Ising model on the fluorite lattice: how to share the energy among clusters

The infinite fluorite lattice has sites (0,0,0) of type A and (1,1,−1), (1,1,1) of type B, repeated with periods (2,2,0), (2,0,2) and (0,2,2), with metric R² = x² + y² + z². Each site has a spin σ = ±1, and H = Σ J σᵢσⱼ, counting each pair once, with couplings labelled by symmetry class.

class | R² | example | pairs per site
1 | 3 | (0,0,0) to (1,1,1), A–B | 8/3
2 | 4 | (−1,1,1) to (1,1,1), B–B | 2
3 | 8 | (−1,−1,1) to (1,1,1), B–B | 4

Bound the ground-state energy per site, E₀, for (J₁, J₂, J₃) = (2, −1, 1), (5, 3, 2) and (−3, 2, 1).

With spatial averages C = ⟨σᵢσⱼ⟩, the energy per site is E = (8/3)J₁C₁ + 2J₂C₂ + 4J₃C₃. If a cluster's energy ε averages to E over its symmetry images, then E₀ ≥ min ε. Equal shares divide each coefficient by the number of such terms in the cluster. Optimized shares, from a linear program, move weight between terms that are congruent under the lattice's symmetries. Consistent marginals also allow differences of congruent products that are not in H, which average to zero too. Every bound is checked exactly on all states. The clusters need not be nested, and a site's letter also stands for its value.

sites | cluster | terms in C₁, C₂, C₃ | states up to symmetry
9 | a (−1,−1,−1), b (1,−1,−1), c (−1,1,−1), d (1,1,−1), e (0,0,0), f (−1,−1,1), g (1,−1,1), k (−1,1,1), l (1,1,1) | 8, 12, 12 | 44
10 | a (1,−1,−1), b (3,−1,−1), c (1,1,−1), d (3,1,−1), e (0,0,0), f (4,0,0), g (1,−1,1), k (3,−1,1), l (1,1,1), m (3,1,1) | 8, 12, 12 | 123
12 | a (1,−1,−1), b (3,−1,−1), c (1,1,−1), d (3,1,−1), e (2,−2,0), f (0,0,0), g (4,0,0), k (2,2,0), l (1,−1,1), m (3,−1,1), o (1,1,1), p (3,1,1) | 16, 12, 12 | 354
14 | a (2,0,−2), b (1,−1,−1), c (3,−1,−1), d (1,1,−1), e (3,1,−1), f (2,−2,0), g (0,0,0), k (4,0,0), l (2,2,0), m (1,−1,1), o (3,−1,1), p (1,1,1), r (3,1,1), s (2,0,2) | 24, 12, 12 | 554

For (2, −1, 1), take σ = +1 on type A and σ = −1 on type B. Its moments (C₁, C₂, C₃) are (−1, 1, 1), so E₀ ≤ −10/3. The table gives a lowest state of each cluster under equal shares, and its lower bounds. Gaps, in brackets, are relative to the ordering energy (a uniformly random configuration’s energy minus this one’s), 10/3. Consistent marginals gain nothing over optimized shares on these clusters. An entry “same” repeats the bound to its left.

sites | lowest state | equal | optimized
9 | ++++−++++ | −10/3 | same
10 | +−+−−++−+− | −22/3 (120%) | −34/9 (13%)
12 | ++−−−+++++−− | −14/3 (40%) | −34/9 (13%)
14 | +++−−−+++++−−+ | −34/9 (13%) | same

So E₀ = −10/3. On 10 sites equal shares pick +−+−−++−+−, which, averaged over the cluster's symmetries, gives ⟨al⟩ = 1 but ⟨ad⟩ = −1, although these are congruent.

For (5, 3, 2), take σ = −1 only where x + y − z ≡ 0, 3, 5 mod 8 (6-site cell). Its moments are (−1/2, 0, 0), so E₀ ≤ −20/3. Gaps, in brackets, are relative to the ordering energy, 20/3. Consistent marginals gain nothing over optimized shares on these clusters.

sites | lowest state | equal | optimized
9 | +++−−−+++ | −20/3 | same
10 | +−+−−++−+− | −14 (110%) | −64/9 (6.7%)
12 | ++−−−+−+−+−+ | −28/3 (40%) | −64/9 (6.7%)
14 | +++−−−+−+−+−++ | −64/9 (6.7%) | same

So E₀ = −20/3.

For (−3, 2, 1), take σ = −1 only where x + y − z ≡ 0, 1, 7 mod 8 (6-site cell). Its moments are (1/2, 0, 0), so E₀ ≤ −4. Gaps, in brackets, are relative to the ordering energy, 4. Consistent marginals gain nothing over optimized shares on these clusters.

sites | lowest state | equal | optimized
9 | +++−+−+++ | −4 | same
10 | +−+−+−+−+− | −8 (100%) | −4
12 | ++−−++−−+−+− | −16/3 (33%) | −4
14 | ++++−++++−++++ | −4 | same

So E₀ = −4.

The linear programs for the two largest clusters took 0.1 s on 12 sites and 0.2 s on 14 sites.